Consistent marginals for the spin-(1, 3/2) Heisenberg chain with three-site exchange

Each cell n ∈ ℤ has spins aₙ and bₙ of lengths 1 and 3/2 (ħ = 1), and

H = Σₙ [aₙ·bₙ + bₙ·aₙ₊₁ + 0.5 ({aₙ·bₙ, bₙ·aₙ₊₁} + {bₙ·aₙ₊₁, aₙ₊₁·bₙ₊₁})],

where braces are an anticommutator. Bound the ground-state energy per cell, e, by requiring a cluster's density matrix to look translation invariant.

Gaps and percentages come from the printed, rounded numbers, unless stated otherwise.

On the consecutive sites b₁, a₂, b₂, a₃, b₃ (written b₁…b₃), sharing each term equally among its copies gives

K = (1/2) (a₂·b₂ + a₃·b₃ + b₁·a₂ + b₂·a₃ + {a₂·b₂, b₂·a₃}) + (1/4) ({b₁·a₂, a₂·b₂} + {b₂·a₃, a₃·b₃}),

whose translates add up to H. The lowest sectors of K begin at −6.159 for total spin ½ (15 multiplets), −6.888702 for 3/2 (24) and −5.847 for 5/2 (24). So e ≥ −6.8888 (bounds are verified and rounded outwards). Averaged over translations, the true state has the same reduced density matrix (marginal) on b₁a₂b₂ and b₂a₃b₃, and minimizing ⟨K⟩ under that condition raises the bound to −6.7952. To see what matters, each row below requires one more operator to have the same mean on all its copies in the cluster. Each was picked for its gain and simplicity, from up to 13 tried at that step. Any last rows that gained almost nothing are left out.

operator | copies' means in the previous optimal density matrix | e ≥ | part of the full gain so far | lost if only this row is dropped (from unrounded values)
(aₙ·bₙ)² | 3.76, 3.55 | −6.8703 | 20% | 36%
(bₙ·aₙ₊₁)² | 3.52, 3.75 | −6.8392 | 53% | 36%
{aₙ₊₁·bₙ, bₙ·bₙ₊₁} (anticommutator) | 2.25, 0.64 | −6.8173 | 76% | 0.6%
{bₙ·bₙ₊₁, bₙ₊₁·aₙ₊₁} (anticommutator) | 1.34, 2.36 | −6.8077 | 87% | 0.6%
aₙ·bₙ | −0.499, −0.507 | −6.8075 | 87% | 2%
bₙ·aₙ₊₁ | −0.499, −0.485 | −6.8059 | 89% | 2%

The multipliers of these conditions add terms that cancel between translates. Rounded, they give the certificate

K′ = 0.75 a₂·b₂ + 0.25 a₃·b₃ + 0.25 b₁·a₂ + 0.75 b₂·a₃ + 0.5 {a₂·b₂, b₂·a₃} + 0.25 {b₁·a₂, a₂·b₂} + 0.25 {b₂·a₃, a₃·b₃} + 0.25 (a₂·b₂)² − 0.25 (a₃·b₃)² − 0.25 (b₁·a₂)² + 0.25 (b₂·a₃)².

The multiplier of {aₙ₊₁·bₙ, bₙ·bₙ₊₁} rounds to zero. The multiplier of {bₙ·bₙ₊₁, bₙ₊₁·aₙ₊₁} rounds to zero. The lowest sectors of K′ begin at −5.810 for total spin ½, −6.8097 for 3/2 and −5.582 for 5/2. So e ≥ −6.8097. The last row's −6.8059 uses the multipliers before rounding, and the full −6.7952 uses all the conditions, in separate certificates.

Matrix-product states of bond dimension χ give e ≤ −5.857 (χ = 2), −6.168 (χ = 4), −6.219 (χ = 8), −6.243 (χ = 16) and −6.250 (χ = 32). The best product state found has −4.500, so the correlation energy is about 1.750. The table's three lower bounds impose no condition, equal means for the terms of H, and equal marginals. The gap from the third to −6.250 is given relative to the correlation energy.

best cluster tried of each length | states | no condition | terms of H | marginals | gap | time
a₁…b₂ | 144 | −7.5 | −7.5 | −7.5 | 71% | 0.1 s
b₁…b₃ | 576 | −6.8888 | −6.879 | −6.7952 | 31% | 0.3 s
a₁…b₃ | 1728 | −6.605 | −6.542 | −6.522 | 16% | 0.6 s
a₁…a₄ | 5184 | −6.510 | −6.448 | −6.438 | 11% | 2 s

Hence −6.438 ≤ e ≤ −6.250. The lower bound comes from the marginals on a₁…a₄, by a separate certificate that is not printed. On a₁…a₄, operators outside H close 5% of the gap left at −6.448.

uncertified mean | optimum on 5 spins | on 7 | trial state
aₙ·bₙ | −0.483 | −0.446 | 1.298
bₙ·aₙ₊₁ | −0.483 | −0.446 | −2.185
{aₙ·bₙ, bₙ·aₙ₊₁} | −6.124 | −5.591 | −5.426
{bₙ·aₙ₊₁, aₙ₊₁·bₙ₊₁} | −5.533 | −5.499 | −5.300
(aₙ·bₙ)² | 3.714 | 3.694 | 2.157
(bₙ·aₙ₊₁)² | 3.714 | 3.694 | 5.168
{aₙ₊₁·bₙ, bₙ·bₙ₊₁} | 1.431 | 1.184 | 9.284
{bₙ·bₙ₊₁, bₙ₊₁·aₙ₊₁} | 1.431 | 1.184 | −7.369

The optimum has entropy 2.00 bits on b₁…b₃ but 3.54 on b₁a₂b₂, a drop that no translation-invariant state can have. On a₁…a₄ the drop is 1.6 bits.

With coefficient g on O = {aₙ·bₙ, bₙ·aₙ₊₁} + {bₙ·aₙ₊₁, aₙ₊₁·bₙ₊₁}, equal marginals within a₁…b₃ and freshly optimized trial states with χ ≤ 16 give:

g | e ≥ | e ≤ | product state | gap | ⟨O⟩ at the optimum | in the trial state
0.25 | −3.753 | −3.640 | −2.250 | 8.1% | −10.506 | −9.759
0.5 | −6.522 | −6.243 | −4.500 | 16% | −11.333 | −10.714
0.75 | −9.375 | −8.944 | −6.750 | 20% | −11.461 | −10.866
1 | −12.246 | −11.669 | −9.000 | 22% | −11.504 | −10.919
1.5 | −18.008 | −17.139 | −13.500 | 24% | −11.535 | −10.955